Confining the equilibrium size of ³A₁′ in two electrons on five charges 1/2 (trigonal bipyramid)

Two electrons move in the continuum around fixed point charges: X(1) and X(2) are the poles of a trigonal bipyramid with every edge R, and X(3), X(4) and X(5) go round its equator. In atomic units Ĥ = h₁ + h₂ + 1/r₁₂ + C/R, with h = −∇²/2 − (1/2)/r_X(1) − (1/2)/r_X(2) − (1/2)/r_X(3) − (1/2)/r_X(4) − (1/2)/r_X(5). Here C/R is the centres' exact repulsion, so C is 9·(1/4)/1 + (1/4)/1.633 ≈ 2.403. The point group is D3h, with X(1) at (0, 0, 0.82)R and X(3) at (0.58, 0, 0)R and the others placed by symmetry. E(R) is the lowest level in ³A₁′ (totally symmetric). Where is its minimum, with the shape held fixed?

Bounds are rounded outwards (lower ones down, upper ones up), C is rounded down in the bound for small R, and each chord's constant term comes from its rounded slope. Gaps and percentages come from the printed numbers, and the gaps are rounded up.

At each size, h is replaced by certified lower bounds on its levels, and 1/r₁₂ by the smaller (Q r₁₂ Q)⁻¹ on a set Q of orbital pairs. That is Bazley's lower bound on E, and it also gives a ρ below the next level. A normalized ψ of K correlated Gaussians gives the upper bound λ, with residual r = (Ĥ − λ)ψ. For a shift c that makes Ĥ + c positive, (Ĥ − E)(Ĥ − ρ)/(Ĥ + c) ≥ 0. This weighted form of Temple's inequality puts E within the gap μ(ρ + c)/(ρ − λ) of λ, for a certified μ ≥ ⟨r|(Ĥ + c)⁻¹|r⟩, rounded up far enough to cover the rounding of λ. An uncertified scan with a small basis locates the well and guides the choice of sizes. At R = 5.7, where ρ = −0.280 and c = 1.059:

K | λ | weighted gap
8 | −0.3290 | 0.00365·0.779/0.0490 ≤ 0.0581
16 | −0.3306 | 0.00103·0.779/0.0506 ≤ 0.0159
32 | −0.33098 | 0.000189·0.779/0.05098 ≤ 0.00289
64 | −0.331044 | 2.79×10⁻⁵·0.779/0.051044 ≤ 0.000426
128 | −0.3310527 | 5.77×10⁻⁶·0.779/0.0510527 ≤ 0.0000881

The well's lowest upper bound is U = −0.3310527, at R = 5.7. Other sizes, each with its own c, can do with fewer Gaussians where they lie well above that:

R | Bazley | ρ | K | λ | weighted gap | best lower bound L | seconds
2.2 | −0.2308 | −0.175 | 8 | −0.2266 | 0.00313·1.683/0.0516 ≤ 0.1021 | −0.2308 | 17
4 | −0.3183 | −0.280 | 64 | −0.31482 | 3.57×10⁻⁵·1.07/0.03482 ≤ 0.00110 | −0.31592 | 46
5.1 | −0.3324 | −0.284 | 128 | −0.3294446 | 4.85×10⁻⁶·0.805/0.0454446 ≤ 0.0000860 | −0.3295306 | 140
5.5 | −0.3336 | −0.282 | 128 | −0.3308818 | 5.47×10⁻⁶·0.782/0.0488818 ≤ 0.0000876 | −0.3309694 | 130
5.7 | −0.3336 | −0.280 | 128 | −0.3310527 | 5.77×10⁻⁶·0.779/0.0510527 ≤ 0.0000881 | −0.3311408 | 130
5.9 | −0.3333 | −0.279 | 128 | −0.3309244 | 4.77×10⁻⁶·0.774/0.0519244 ≤ 0.0000712 | −0.3309956 | 130
6.3 | −0.3322 | −0.275 | 128 | −0.3299351 | 4.40×10⁻⁶·0.764/0.0549351 ≤ 0.0000612 | −0.3299963 | 140
7.9 | −0.3220 | −0.280 | 64 | −0.320494 | 2.03×10⁻⁵·0.776/0.040494 ≤ 0.000390 | −0.320884 | 45
13 | −0.2888 | −0.278 | 8 | −0.2865 | 0.00173·1.048/0.0085 ≤ 0.2133 | −0.2888 | 34
25 | −0.2892 | −0.290 | 32 | −0.266 | no bound | −0.2892 | 30
50 | −0.2583 | −0.248 | 8 | −0.2572 | 0.00149·1.194/0.0092 ≤ 0.1934 | −0.2583 | 25

Scaling lengths by R turns R²Ĥ into a kinetic energy plus R times a fixed potential, so R²E is concave and lies above its chords. Between sizes a and b, R²(E − U) is therefore at least its own chord less |U|(R − a)(b − R). Give each size with L > U the reach w = R√((L − U)/|U|), rounded down. By Cauchy–Schwarz, E stays above U between two sizes whose reaches add up to more than the step between them:

R | L − U | w | w + next w, against the step
2.2 | 0.1002527 | 1.21 | 2.065 > 1.8
4 | 0.0151327 | 0.855 | 1.2 > 1.1
5.1 | 0.0015221 | 0.345 | 0.4322 > 0.4
5.5 | 0.0000833 | 0.0872 | —
5.7 | −0.0000881 | no reach | —
5.9 | 0.0000571 | 0.0774 | 0.4324 > 0.4
6.3 | 0.0010564 | 0.355 | 1.735 > 1.6
7.9 | 0.0101687 | 1.38 | 6.02 > 5.1
13 | 0.0422527 | 4.64 | 13.52 > 12
25 | 0.0418527 | 8.88 | 32.28 > 25
50 | 0.0727527 | 23.4 | —

For small R, uniting the centres and dropping the electrons' repulsion (1s 2s, charge 5/2) gives E ≥ −3.90625 + 2.403/R, which is at least 0.09 up to R = 0.6. Its reach there is 0.676, and 1.886 > 1.6 joins it to R = 2.2. For large R, the lowest level of h is above −0.1651 at R = 50 and never falls on stretching (Lieb and Simon), so from there on E ≥ −0.3302 > U. Over all R, then, E is lowest between R = 5.5 and 5.9 (±3.5%). The chords there, rounded down to R²E ≥ 10.5290328 − 3.7347013R and 10.9922148 − 3.8159613R, keep E above −0.331180 and −0.331179, so that minimum is in [−0.331180, −0.3310527]. The minimum is between 0.0810527 and 0.081180 below separated centres with one 1s electron on a charge 1/2 and one 1s electron on another charge 1/2 (−1/8 − 1/8 = −0.25), a depth known to ±0.078%. Other ways of breaking up, or of changing shape, may lie lower. Bazley's bounds alone first exceed U at R = 4 and 7.9, going outwards.